Bottom of the lowest band, from local energies, in an oblique lattice with plane group p1

A particle in the infinite continuum has H = −∇² + V, where

V = 0.2 C₁ − 0.2 C₂ − 0.3 C₃
C₁ = cos x
C₂ = cos y
C₃ = sin(x − y)

The coordinates are the phases bᵢ·r of the cell's reciprocal basis, so ∇² = ∂x² + 0.5∂x∂y + 1.25∂y², with energies in units of ħ²b₁²/2m. Reciprocal vectors G = (h, j) have integer entries, and |G|² = h² + 0.5hj + 1.25j². Bound the least energy E₀, which is measured from V's mean.

Bounds and percentage ranges are rounded outwards (lower limits down, upper ones up). Percentages come from the printed numbers.

Term by term V ≥ −(0.2×1 + 0.2×1 + 0.3×1) = −0.7, and subdividing the cell proves V ≥ v = −0.61. To improve on E₀ ≥ −0.61, write H = (∇ + ∇S)†·(∇ + ∇S) + ε, with S real and periodic. Here ε = V + ∇²S − |∇S|² is the local energy of exp(−S). The first term is nonnegative and annihilates exp(−S), so min ε ≤ E₀ ≤ max ε (Barta).

Build S from C₁, C₂ and C₃. Each symmetrized wave C below has −∇²C = tC, so its coefficient in ∇Cᵢ·∇Cⱼ is that in CᵢCⱼ times (tᵢ + tⱼ − t)/2.

wave | t | size at most
C₁ | 1 | 1
C₂ | 1.25 | 1
C₃ | 1.75 | 1
C₄ = sin x | 1 | 1
C₅ = sin y | 1.25 | 1
C₆ = cos(x − y) | 1.75 | 1
C₇ = cos(x + y) | 2.75 | 1
C₈ = cos 2x | 4 | 1
C₉ = sin(2x − y) | 4.25 | 1
C₁₀ = sin(x − 2y) | 5 | 1
C₁₁ = cos 2y | 5 | 1
C₁₂ = cos(2x − 2y) | 7 | 1

C₁² = 1/2 + (1/2) C₈, so |∇C₁|² = 1/2 − (1/2) C₈
C₁C₂ = (1/2) C₆ + (1/2) C₇, so ∇C₁·∇C₂ = (1/8) C₆ − (1/8) C₇
C₁C₃ = −(1/2) C₅ + (1/2) C₉, so ∇C₁·∇C₃ = −(3/8) C₅ − (3/8) C₉
C₂² = 1/2 + (1/2) C₁₁, so |∇C₂|² = 5/8 − (5/8) C₁₁
C₂C₃ = (1/2) C₄ + (1/2) C₁₀, so ∇C₂·∇C₃ = (1/2) C₄ − (1/2) C₁₀
C₃² = 1/2 − (1/2) C₁₂, so |∇C₃|² = 7/8 + (7/8) C₁₂

For S = s₁C₁ + s₂C₂ + s₃C₃, ε has mean −0.5 s₁² − 0.625 s₂² − 0.875 s₃², and its terms include C₁ times 0.2 − s₁, C₂ times −0.2 − 1.25 s₂ and C₃ times −0.3 − 1.75 s₃.

The coefficients 0.2, −0.16 and −6/35 would make ∇²S cancel V. Tuned for a term-by-term estimate, S = 0.2 C₁ − 0.16 C₂ − 0.17 C₃ gives
ε = −0.0612875 − 0.0025 C₃ − 0.0272 C₄ − 0.0255 C₅ + 0.008 C₆ − 0.008 C₇ + 0.02 C₈ − 0.0255 C₉ + 0.0272 C₁₀ + 0.016 C₁₁ − 0.0252875 C₁₂.
The waves add up to at most 0.18519 in size, so E₀ ≥ −0.2465.

Tuned for the true minimum, S = 0.14 C₁ − 0.12 C₂ − 0.15 C₃ gives
ε = −0.0384875 + 0.06 C₁ − 0.05 C₂ − 0.0375 C₃ − 0.018 C₄ − 0.01575 C₅ + 0.0042 C₆ − 0.0042 C₇ + 0.0098 C₈ − 0.01575 C₉ + 0.018 C₁₀ + 0.009 C₁₁ − 0.0196875 C₁₂.
At (π, 0), ε ≈ −0.1494, and subdivision proves −0.1609 ≤ ε ≤ 0.128 everywhere.

Since min ε is concave in S, it can be maximized numerically, and then proved by subdivision. The listed waves join S in order of their terms' sizes in the last ε above. The shortfall is measured from the upper end of −0.06159 ≤ E₀ ≤ −0.06158, which Ritz's method and a Schur complement give in 445 fully symmetric functions (the ground state is positive, so it has that symmetry).

waves in S | rounded coefficients of C₁, C₂, C₃ | E₀ ≥ | relative shortfall | time
C₁, C₂ and C₃ | 0.14, −0.11, −0.16 | −0.1595 | 159% | 51 ms
+ C₄, C₁₂ | 0.18, −0.14, −0.16 | −0.1190 | 93% | 50 ms
+ C₅, C₉, C₁₀ | 0.18, −0.15, −0.17 | −0.0956 | 55% | 61 ms
+ C₆, C₇, C₈, C₁₁ | 0.19, −0.15, −0.17 | −0.0744 | 21% | 0.1 s
+ 12 more from the previous row's ε | 0.19, −0.16, −0.17 | −0.0690 | 12% | 0.2 s
+ 24 more from the previous row's ε | 0.19, −0.16, −0.17 | −0.0668 | 8.5% | 0.5 s

Add one wave to C₁, C₂ and C₃ and optimize again, for six of the nine others. C₄ with a rounded coefficient of −0.023 gives E₀ ≥ −0.1432 (removing 17% of the shortfall), C₅ with −0.016 gives −0.1457 (14%), C₈ with 0.0087 gives −0.1367 (23%), C₉ with −0.0054 gives −0.1456 (14%), C₁₀ with 0.0051 gives −0.1428 (17%) and C₁₂ with −0.0080 gives −0.1297 (30%).

Second-order perturbation theory gives −0.2²×(1/2)/1 − 0.2²×(1/2)/1.25 − 0.3²×(1/2)/1.75 ≈ −0.061714, which is provably too low, by 0.20% to 0.22% of |E₀|.